Ground-state positivity for the Ising model in a tilted field on a single bond

Each site has a spin ½ with Pauli matrices X, Y, Z, and a string is a product of these. Without a trial state, bound ⟨O⟩ from below in every ground state, for
  (a) H = −2Z₁Z₂ − 5X₁ − 5X₂ − Z₁ − Z₂
    O = X₂
  (b) H = −3Z₁Z₂ − X₁ − X₂ − Z₁ − Z₂
    O = Z₁Z₂
  (c) H = Z₁Z₂ − 2X₁ − 2X₂ − 2Z₁ − 2Z₂
    O = X₁
  (d) H = Z₁Z₂ − 2X₁ − 2X₂ − Z₁ − Z₂
    O = X₁

Lower bounds are rounded down. Percentages come from the rounded numbers as printed.

(a) No operator A can lower a ground state's energy E₀, so ⟨A†[H, A]⟩ = ⟨A†(H − E₀)A⟩ ≥ 0. Write Re for the Hermitian part. Squares have nonnegative means in any state. Take
  A₁ = 7Z₂ − 6iY₂
    [H, A₁] = 24Z₁X₂ + 70iY₂ − 60Z₂ + 12X₂
    Re(A₁†[H, A₁]) = −840 + 144Z₁Z₂ + 850X₂ + 72Z₂
  A₂ = 6Y₂ + 5iZ₂ − 2iZ₁X₂ − iX₂
    A₂†A₂ = 66 − 60X₂ − 24Z₁Z₂ − 12Z₂ + 4Z₁
Let W = Re(A₁†[H, A₁]) + 6A₂†A₂, and compare it with O term by term:
operator | coefficient in W | in 490·O
X₂ | 850 + 6·(−60) = 490 | 490
Z₁Z₂ | 144 + 6·(−24) = 0 | 0
Z₂ | 72 + 6·(−12) = 0 | 0
Z₁ | 6·4 = 24 | 0
1 | −840 + 6·66 = −444 | 0
So 490·O = W + 444 − 24Z₁. As ⟨W⟩ ≥ 0 and no string's mean exceeds 1 in size, ⟨O⟩ ≥ (444 − 24)/490 = 6/7 ≥ 0.8571.

Numerically (uncertified) the mean is 0.944, of which the bound proves 91%.

(b) A commutator with H has mean 0 in any eigenstate. Take
  A₁ = Y₁Z₂ + 3iX₁X₂ − 8Y₁ + 7iX₁Z₂
    [H, A₁] = −10iX₁ + 2iY₁Y₂ − 46iX₁Z₂ + 42Y₁ − 2iZ₁Z₂ + 16iZ₁ + 6Y₁X₂ − 8X₁Y₂ + 14Y₁Z₂
    Re(A₁†[H, A₁]) = −644 + 646Z₁Z₂ − 20X₂ + 150Z₁ − 164Z₂ + 130X₁ + 6Y₁Y₂ − 32X₁Z₂ + 148Z₁X₂
  A₂ = 2X₁Y₂ − 4iZ₂ + 7Z₁Y₂ − 8iX₂
    [H, A₂] = 42iX₂ − 48Z₁Y₂ − 8Y₂ − 4iX₁Z₂ + 10iY₁Y₂ + 4iX₁X₂ − 14iZ₁Z₂ + 14iZ₁X₂
    Re(A₂†[H, A₂]) = −672 + 678Z₁Z₂ + 84X₁Z₂ + 38X₁ + 74X₂ − 132Z₁ + 170Z₂ − 192Z₁X₂
  A₃ = Z₁Z₂ − 2X₂ − 2iZ₁Y₂
    A₃†A₃ = 9 − 4X₂ − 8Z₁Z₂
  i[H, Y₁Z₂]/2 = −3X₁ + Z₁Z₂ − Y₁Y₂ − X₁Z₂, whose mean is 0
  i[H, Z₁Y₂]/2 = −3X₂ − Y₁Y₂ + Z₁Z₂ − Z₁X₂, whose mean is 0
Let W = Re(A₁†[H, A₁]) + Re(A₂†[H, A₂]) + 46A₃†A₃ + 56(i[H, Y₁Z₂]/2) − 44(i[H, Z₁Y₂]/2):
operator | in W | in 968·O
Z₁Z₂ | 646 + 678 + 46·(−8) + 56 − 44 = 968 | 968
X₂ | −20 + 74 + 46·(−4) − 44·(−3) = 2 | 0
Z₁ | 150 − 132 = 18 | 0
Z₂ | −164 + 170 = 6 | 0
X₁ | 130 + 38 + 56·(−3) = 0 | 0
Y₁Y₂ | 6 + 56·(−1) − 44·(−1) = −6 | 0
X₁Z₂ | −32 + 84 + 56·(−1) = −4 | 0
Z₁X₂ | 148 − 192 − 44·(−1) = 0 | 0
1 | −644 − 672 + 46·9 = −902 | 0
So 968·O = W + 902 − 2X₂ − 18Z₁ − 6Z₂ + 6Y₁Y₂ + 4X₁Z₂. Thus ⟨O⟩ ≥ (902 − 2 − 18 − 6 − 6 − 4)/968 = 433/484 ≥ 0.8946.

Numerically the mean is 0.936, of which the bound proves 96%.

(c) Take
  A₁ = 2Z₁ − iY₁
    [H, A₁] = −2X₁Z₂ + 8iY₁ − 4Z₁ + 4X₁
    Re(A₁†[H, A₁]) = −16 − 2Z₁Z₂ + 20X₁ + 4Z₁
  A₂ = 5X₁ + 3Z₁Z₂ − 3iY₁Z₂ + 3iY₁
    A₂†A₂ = 52 + 30Z₁Z₂ − 30Z₁ − 18X₁ + 18X₁Z₂ − 18Z₂
  i[H, Y₁]/2 = X₁Z₂ + 2Z₁ − 2X₁, whose mean is 0
Let W = 17Re(A₁†[H, A₁]) + A₂†A₂ − 19(i[H, Y₁]/2):
operator | in W | in 360·O
X₁ | 17·20 − 18 − 19·(−2) = 360 | 360
Z₁Z₂ | 17·(−2) + 30 = −4 | 0
Z₁ | 17·4 − 30 − 19·2 = 0 | 0
X₁Z₂ | 18 − 19 = −1 | 0
Z₂ | −18 | 0
1 | 17·(−16) + 52 = −220 | 0
So 360·O = W + 220 + 4Z₁Z₂ + X₁Z₂ + 18Z₂. Thus ⟨O⟩ ≥ (220 − 4 − 1 − 18)/360 = 197/360 ≥ 0.5472.

Numerically the mean is 0.820, of which the bound proves 67%.

(d) Take
  A₁ = 3Z₁ − 2iY₁
    [H, A₁] = −4X₁Z₂ + 12iY₁ − 8Z₁ + 4X₁
    Re(A₁†[H, A₁]) = −48 − 8Z₁Z₂ + 52X₁ + 8Z₁
  A₂ = 2X₁ + 2Z₁Z₂ − Z₁ − 4iY₁Z₂
    A₂†A₂ = 25 + 16Z₁Z₂ − 4Z₂ − 16X₁ + 8X₁Z₂
  i[H, Y₁]/2 = X₁Z₂ + 2Z₁ − X₁, whose mean is 0
Let W = 2Re(A₁†[H, A₁]) + A₂†A₂ − 8(i[H, Y₁]/2):
operator | in W | in 96·O
X₁ | 2·52 − 16 − 8·(−1) = 96 | 96
Z₁Z₂ | 2·(−8) + 16 = 0 | 0
Z₁ | 2·8 − 8·2 = 0 | 0
Z₂ | −4 | 0
X₁Z₂ | 8 − 8 = 0 | 0
1 | 2·(−48) + 25 = −71 | 0
So 96·O = W + 71 + 4Z₂. Thus ⟨O⟩ ≥ (71 − 4)/96 = 67/96 ≥ 0.6979.

Numerically the mean is 0.934, of which the bound proves 75%.